Three qubits on a triangle with YY coupling, and one mode with transverse coupling

With Pauli matrices X, Y, Z and an untruncated oscillator a, in units of a's quantum,
H = 0.5(Z₁ + Z₂ + Z₃) + 0.5(Y₁Y₂ + Y₁Y₃ + Y₂Y₃) + a†a + 0.8X₂(a + a†).
Bound the ground energy E from below, by sums of squares and by constraints on the ground state's moments.

Bounds are rounded outwards (lower ones down, upper ones up). Gaps and percentages come from the printed numbers, unless stated otherwise.

H is real and commutes with Z₁Z₂Z₃(−1)^(a†a) and the relabelling (3 → 1, 1 → 3). A Ritz state with up to 10 quanta gives E ≤ −2.0774550, which is S ≈ 0.345 below the uncoupled level at −1.732. Dropping the square A†A with A = 0.8X₂ + a leaves −0.64 + 0.5(Z₁ + Z₂ + Z₃) + 0.5(Y₁Y₂ + Y₁Y₃ + Y₂Y₃), so E ≥ −2.3721, a gap of 0.85 S.

Any other squares A†A may be dropped too, if what remains acts on the qubits alone. Letting A combine a, a† and qubit operators of the same symmetry gives −2.1244, closing 84% of that gap. Further terms in A, the best pair first, with the runners-up in brackets:
Z₁Z₂Z₃a and Z₁Z₂Z₃a†: −2.0860, 97% closed (in their place, the pair with Z₂a would reach about −2.0865 and that with Y₁Z₂Y₃a −2.1040).
Z₂a and Z₂a†: −2.0841, 98% closed (in their place, the pair with Z₁Z₃a would reach about −2.0841 and that with Y₁Y₃a −2.0856).

Pruned and rounded, such a certificate is H = R + Σ Qᵢⱼvᵢ†vⱼ, with Q positive semidefinite and given by its lower triangle:
v = (iY₂, X₁Z₃ + Z₁X₃, Z₁X₂Z₃, iZ₁Y₂Z₃, a, a†, Z₂a, Z₂a†, Z₁Z₂Z₃a, Z₁Z₂Z₃a†),
Q = [0.139; −0.033, 0.053; −0.003, −0.07, 0.116; −0.067, 0.189, −0.278, 0.723; 0.008, 0.027, −0.047, 0.111, 0.106; 0.008, −0.027, 0.041, −0.104, −0.049, 0.03; 0.197, 0.047, −0.154, 0.273, −0.011, −0.009, 0.571; 0.033, −0.047, 0.061, −0.169, 0.009, 0.011, −0.067, 0.057; −0.049, 0.077, −0.105, 0.285, 0.04, −0.04, 0.07, −0.07, 0.118; −0.049, 0.077, −0.105, 0.285, 0.04, −0.04, 0.07, −0.07, 0.116, 0.118].
Expanding reproduces H's terms with oscillators, for example:
X₂a: 0.197 + 0.033 + 0.285 + 0.285 = 0.8
a†a: 0.106 + 0.03 + 0.571 + 0.057 + 0.118 + 0.118 = 1
iY₂a: −0.008 + 0.008 + 0.105 − 0.105 = 0
iY₁Z₂a: −0.077 + 0.077 = 0
X₁Z₃a: 0.027 − 0.027 = 0
X₁Z₂Z₃a: 0.047 − 0.047 = 0
Z₁X₂Z₃a: −0.049 − 0.049 − 0.047 + 0.041 + 0.273 − 0.169 = 0
iZ₁Y₂Z₃a: 0.154 + 0.061 − 0.111 − 0.104 = 0
a²: −0.049 − 0.067 + 0.116 = 0
Z₂a²: 0.009 − 0.009 = 0
What remains is R = −1.289 + 0.5(Z₁ + Z₃) − 0.078Z₂ + 0.122(Y₁Y₂ + Y₂Y₃) + 0.394Y₁Y₃ + 0.274Z₁Z₃ + 0.074Z₁Z₂Z₃, whose lowest eigenvalue gives E ≥ −2.112. This short version closes 88% of the first gap.

Allowing every A that is linear in the oscillator is the same as minimizing ⟨H⟩ over moments of degree 2 with all ⟨A†A⟩ ≥ 0, and gives −2.0837. An eigenstate also has ⟨[H, O]⟩ = 0, which that optimum violates. Of the most violated cases, these four gain most, with shares from unrounded bounds:
[H, iY₁X₂Z₃a†a] = 0.8i(Y₁Z₃a − Y₁Z₃a†) − X₂X₃a†a + Z₂Z₃a†a + X₁X₂Z₃a†a − Y₁Y₂Z₃a†a has the mean −0.080. Imposed alone, it closes 52% of what is left.
[H, iY₁X₂a†a] = 0.8i(Y₁a − Y₁a†) + Z₂a†a + X₁X₂a†a − Y₁Y₂a†a + Y₁Z₂Y₃a†a has the mean 0.054. Imposed alone, it closes 51% of what is left.
[H, X₁a] = −0.8X₁X₂ − X₁a + iY₁a − i(Z₁Y₂a + Z₁Y₃a) has the mean 0.049. Imposed alone, it closes 40% of what is left.
[H, X₁X₂Z₃a²] = −1.6X₁Z₃a − 2X₁X₂Z₃a² + i(X₁Y₂Z₃a² + Y₁X₂Z₃a²) has the mean 0.066. Imposed alone, it closes 33% of what is left.
A ground state has ⟨O†[H, O]⟩ ≥ 0 as well, since O cannot lower its energy. One case limits the fourth moment:
O = a²: ⟨1.6X₂a†²a + 2a†²a²⟩ ≤ 0.

In the table O runs over the products whose commutator fits the degree, and ⟨Oᵢ†[H, Oⱼ]⟩ is a positive matrix. A row keeps the bound from a subset of its constraints if that came out higher.
constraints | moments | lower bound | gap/S | time
degree 2: squares | 67 | −2.0837 | 0.018 | 20 ms
and [H, O] | 67 | −2.077523 | 2.0e-4 | 30 ms
and O†[H, O] | 67 | −2.0774585* | 1.0e-5 | 0.4 s
degree 4: squares alone | 161 | −2.0837 | 0.018 | 0.2 s
and O†[H, O] for O = a² | 161 | −2.07760 | 4.2e-4 | 0.1 s
and [H, O] | 161 | −2.0774573 | 6.7e-6 | 0.2 s
and O†[H, O] | 161 | −2.0774573* | 6.7e-6 | 4 s
*Proved, but the solver was too inaccurate to tell whether these constraints give more.
Squares of degree 4 alone gain nothing, as their quartic terms cannot cancel. The solver's residuals are bounded with the ground state's ‖aᵏψ‖ ≤ 0.8ᵏ, which follows from taking those powers for O. Maximizing ⟨H⟩ under the last row's constraints gives E ≤ −2.077443 with no trial state.

With ⟨H⟩ held below the Ritz bound, the sixth row encloses these moments of the equal mixture of ground states:
moment | first row's optimum (uncertified) | proved
⟨Z₁⟩ | −0.915 | [−0.9151, −0.9150]
⟨Z₂⟩ | −0.621 | [−0.6230, −0.6227]
⟨Y₁Y₂⟩ | −0.166 | [−0.1734, −0.1733]
⟨Y₁Y₃⟩ | −0.315 | [−0.3089, −0.3088]
⟨X₂a⟩ | −0.538 | [−0.5115, −0.5113]
⟨a²⟩ | 0.431 | [0.4090, 0.4092]
⟨a†a⟩ | 0.326 | [0.2950, 0.2951]